Weighted cluster bounds for the t–J model on the strained honeycomb lattice at n = 1/4

Spin-½ electrons move on an infinite two-dimensional lattice with sites A and B in each cell, and the operators c are projected so that no site is doubly occupied. Each cell's bonds, with the far end's cell offset in brackets, are of two types:
  α (zigzag chains): B–A(1,0), B–A(0,1), with t = 1, J = 0.4
  β (between chains): A–B, with t = 2, J = 1.6
Each site has three bonds.

  H = Σ_bonds [−t T_ij + J(S_i·S_j − (1/4) n_i n_j)],

with T_ij = Σ_σ (c†_iσ c_jσ + h.c.), n_i = n_i↑ + n_i↓ and S_i the spin at i. There are n = 1/4 electrons per site, or 1/2 per cell, and e is the ground-state energy per site. How well do clusters of 2 to 10 sites bound e from below?

Bounds are rounded outwards (lower ones down, upper ones up), and a tiny safety margin can shift even round values. Unless stated otherwise, gaps and percentages come from the printed numbers.

Single bonds. Sharing each site's terms equally among its bonds writes H − μ Σ n_i, with μ = −3, as a sum of two-site operators h.
  α, 2 per cell: h = −T_12 + 0.4 S_1·S_2 − 0.1 n_1 n_2 + (n_1 + n_2). With N = 0 to 2 electrons the lowest levels are 0, 0 and 1.6.
  β, 1 per cell: h = −2 T_12 + 1.6 S_1·S_2 − 0.4 n_1 n_2 + (n_1 + n_2). The levels are 0, −1 and 0.4.
A cell has ⟨Σ n_i⟩ = 0.5, so e ≥ [2 × (0) − 1 − 3 × 0.5]/2 = −1.2500.

Upper bounds come from trial states. Uncorrelated sites, filled at random, have energy −0.01875. A Fermi sea with one fixed spin direction on each site (a net spin of 0.12 per site) gives e ≤ −0.7567. Separate strips holding 8/9 of the bonds, in matrix-product states of bond dimension 120, give e ≤ −0.7694. A gap is the distance from a lower bound to −0.7694, relative to the energy −0.01875 + 0.7694 ≈ 0.7507 gained over the uncorrelated sites.

Anderson's clusters. Averaging a ground state over the lattice's symmetries keeps its energy and gives equivalent terms equal means. All sites are equivalent. So if a cluster operator h has the same total coefficient, for each type of term, as one cell of H − μ Σ n_i, then 2e − 0.5μ = ⟨h⟩, which is at least the lowest level λ of h over all sectors of particle number and Sᶻ. Each bound has its own best μ, and a cluster's means refer to a mixture of the lowest states of h with the right density. The table gives the lower bound on e when each total is shared equally, and when the shares are optimized. Sites are named by position, so B10 is site B of cell (1,0).
row | sites | shape | bonds | largest sector | equal weights | optimized | gap | seconds
(a) | A00 B00 A01 | path | 1α 1β | 6 | −1.0607 | −1.0001 | 31% | <0.1
(b) | A00 B00 A01 B01 | path | 1α 2β | 12 | −1.2072 | −1.0001 | 31% | <0.1
(c) | A00 B00 A01 A10 | star | 2α 1β | 12 | −1.2248 | −1.0001 | 31% | <0.1
(d) | A01 B01 A10 B10 A11 | path | 2α 2β | 30 | −1.0035 | −0.9552 | 25% | <0.1
(e) | A00 B00 A01 B01 A10 | tree | 2α 2β | 30 | −1.0459 | −0.9454 | 23% | 0.1
(f) | A00 B00 A01 B01 A10 B10 | tree | 2α 3β | 90 | −1.0514 | −0.9283 | 21% | 0.1
(g) | A01 B01 A02 B10 A11 B11 | tree | 3α 2β | 90 | −1.0506 | −0.9268 | 21% | 0.1
(h) | A00 B00 A01 B01 A10 B10 A11 | 6-ring, one dangling site | 4α 3β | 210 | −0.9512 | −0.9238 | 21% | 0.2
(i) | A01 B01 A02 B02 B10 A11 B11 | tree | 3α 3β | 210 | −1.0247 | −0.9211 | 20% | 0.3
(j) | A00 B00 A01 B01 A10 B10 A11 B11 | 6-ring, two dangling sites | 4α 4β | 560 | −0.9896 | −0.9237 | 21% | 0.4
(k) | A01 B01 A02 A10 B10 A11 B11 A20 | tree | 4α 3β | 560 | −1.0446 | −0.9204 | 20% | 0.6
(l) | A01 B01 A02 B02 A10 B10 A11 B11 A12 | 6-ring, three dangling sites | 5α 4β | 1680 | −0.9455 | −0.9016 | 18% | 2
(m) | A00 B00 A01 B01 A02 A10 B10 A11 B11 | 6-ring, three dangling sites | 5α 4β | 1680 | −0.9627 | −0.8980 | 17% | 2
(n) | A00 B00 A01 B01 A02 B02 A10 B10 A11 B11 | 6-ring, four dangling sites | 5α 5β | 4200 | −0.9527 | −0.8859 | 16% | 19
(o) | A01 B01 A02 B02 B10 A11 B11 A12 B12 A21 | 6-ring, four dangling sites | 6α 4β | 4200 | −0.9627 | −0.8778 | 14% | 7
With equal weights (b), (c), (f), (g), (i), (j), (k), (m), (n) and (o) each lose to some smaller cluster. Optimized, (f) with 6 sites beats every equal-weight row. At equal size, optimized (i) beats (h) and (k) beats (j) despite having fewer bonds.

Number the sites as listed, from 1. Row (a) has bonds α 23, β 12. Its optimized weights, at μ = −4, round to
  h = −2 T_23 − 2 T_12 + 0.8 S_2·S_3 + 1.6 S_1·S_2 − 0.2 n_2 n_3 − 0.4 n_1 n_2 + 2 n_1 + 4 n_2 + 2 n_3.
With 0, 1, 2, … electrons the lowest levels are about 0.000, 0.000, 1.52, 6.11. The proved minimum gives e ≥ [−0.0001 − 4 × 0.5]/2 ≥ −1.0001.

Row (f) has bonds α 23 25, β 12 34 56. Its optimized weights, at μ = −3.02, round to
  h = −2(T_23 + T_25)/2 − 0.43 T_12 − 1.57(T_34 + T_56)/2 + 0.8(S_2·S_3 + S_2·S_5)/2 + 0.11 S_1·S_2 + 1.49(S_3·S_4 + S_5·S_6)/2 − 0.2(n_2 n_3 + n_2 n_5)/2 + 0.43 n_1 n_2 − 0.83(n_3 n_4 + n_5 n_6)/2 + 0.17 n_1 + 1.8 n_2 + 2.8(n_3 + n_5)/2 + 1.27(n_4 + n_6)/2.
The levels are about 0.00, −0.346, −0.347, −0.06, 0.51, 1.38, 4.16. The proved minimum gives e ≥ [−0.3468 − 3.02 × 0.5]/2 = −0.9284. A separate certificate, not shown, has less rounded coefficients, and its own minimum over all particle numbers gives −0.9283.

Row (g) has bonds α 23 25 45, β 12 56. Its optimized weights, at μ = −3.02, round to
  h = −0.75(T_23 + T_45)/2 − 1.25 T_25 − 2(T_12 + T_56)/2 + 0.14(S_2·S_3 + S_4·S_5)/2 + 0.66 S_2·S_5 + 1.6(S_1·S_2 + S_5·S_6)/2 + 0.39(n_2 n_3 + n_4 n_5)/2 − 0.59 n_2 n_5 − 0.4(n_1 n_2 + n_5 n_6)/2 + 1.52(n_1 + n_6)/2 + 4.16(n_2 + n_5)/2 + 0.36(n_3 + n_4)/2.
The levels are about 0.00, −0.344, −0.343, −0.04, 0.43, 1.79, 4.18. The proved minimum gives e ≥ [−0.3441 − 3.02 × 0.5]/2 ≥ −0.9271. A separate certificate with less rounded coefficients gives −0.9268.

Row (k) has bonds α 23 26 56 58, β 12 45 67. In its certificate, at μ = −2.91, h is the sum over rows of the coefficient times the average of the operators.
operators | equal share | mean at equal shares (uncertified) | optimized coefficient, rounded
T_ij on α bonds, total −2:
  T_23, T_58 | 1/2 | 0.43 | −0.18
  T_26, T_56 | 1/2 | 0.55 | −1.82
T_ij on β bonds, total −2:
  T_12, T_45 | 2/3 | 0.58 | −1.78
  T_67 | 1/3 | 0.42 | −0.22
S_i·S_j on α bonds, total 0.8:
  S_2·S_3, S_5·S_8 | 1/2 | −0.003 | −0.05
  S_2·S_6, S_5·S_6 | 1/2 | −0.07 | 0.85
n_i n_j on α bonds, total −0.2:
  n_2 n_3, n_5 n_8 | 1/2 | 0.003 | 0.43
  n_2 n_6, n_5 n_6 | 1/2 | 0.09 | −0.63
S_i·S_j on β bonds, total 1.6:
  S_1·S_2, S_4·S_5 | 2/3 | −0.01 | 1.69
  S_6·S_7 | 1/3 | −0.01 | −0.09
n_i n_j on β bonds, total −0.4:
  n_1 n_2, n_4 n_5 | 2/3 | 0.01 | −1.08
  n_6 n_7 | 1/3 | 0.02 | 0.68
n_i, total 5.82:
  n_1, n_4 | 1/4 | 0.20 | 1.46
  n_2, n_5 | 1/4 | 0.43 | 3
  n_3, n_8 | 1/4 | 0.11 | −0.06
  n_6 | 1/8 | 0.36 | 1.45
  n_7 | 1/8 | 0.15 | −0.03
The levels are about 0.00, −0.32, −0.386, −0.363, −0.28, −0.05, 0.58, 1.53, 3.83. The proved minimum gives e ≥ [−0.3857 − 2.91 × 0.5]/2 ≥ −0.9204. Equal weights let ⟨n_2⟩ exceed ⟨n_3⟩ by 0.32, and the optimum brings both to about 0.25.

Reweighting (k) gains 0.1242, or 45% of its gap at equal weights. By the unrounded bounds of separate runs, reweighting only n_i gives 88% of that gain, only n_i n_j gives 40%, only S_i·S_j gives 19% and only T_ij gives 10%. Reweighting all but n_i gives 57%, all but n_i n_j gives over 99%, all but S_i·S_j gives over 99% and all but T_ij gives 96%.

The gap 0.1510 of (k) splits among the terms of H by the difference of their uncertified means:
term | coefficient per site | mean in the bound | in the best trial state | part of the gap
T_ij on α bonds | −1 | 0.4338 | 0.3004 | 0.1334
T_ij on β bonds | −1 | 0.4621 | 0.4517 | 0.0104
S_i·S_j on α bonds | 0.4 | −0.0191 | −0.0106 | 0.0034
n_i n_j on α bonds | −0.1 | 0.0255 | 0.0406 | −0.0015
S_i·S_j on β bonds | 0.8 | −0.0133 | −0.0074 | 0.0047
n_i n_j on β bonds | −0.2 | 0.0178 | 0.0156 | 0.0004
These approximate parts add up to 0.1508.

Result: −0.8778 ≤ e ≤ −0.7694, a gap of 14%. The lower bound comes from row (o), by a separate certificate that is not shown. The best mean-field energy found, −0.7567, is too high by 0.0127 to 0.1211.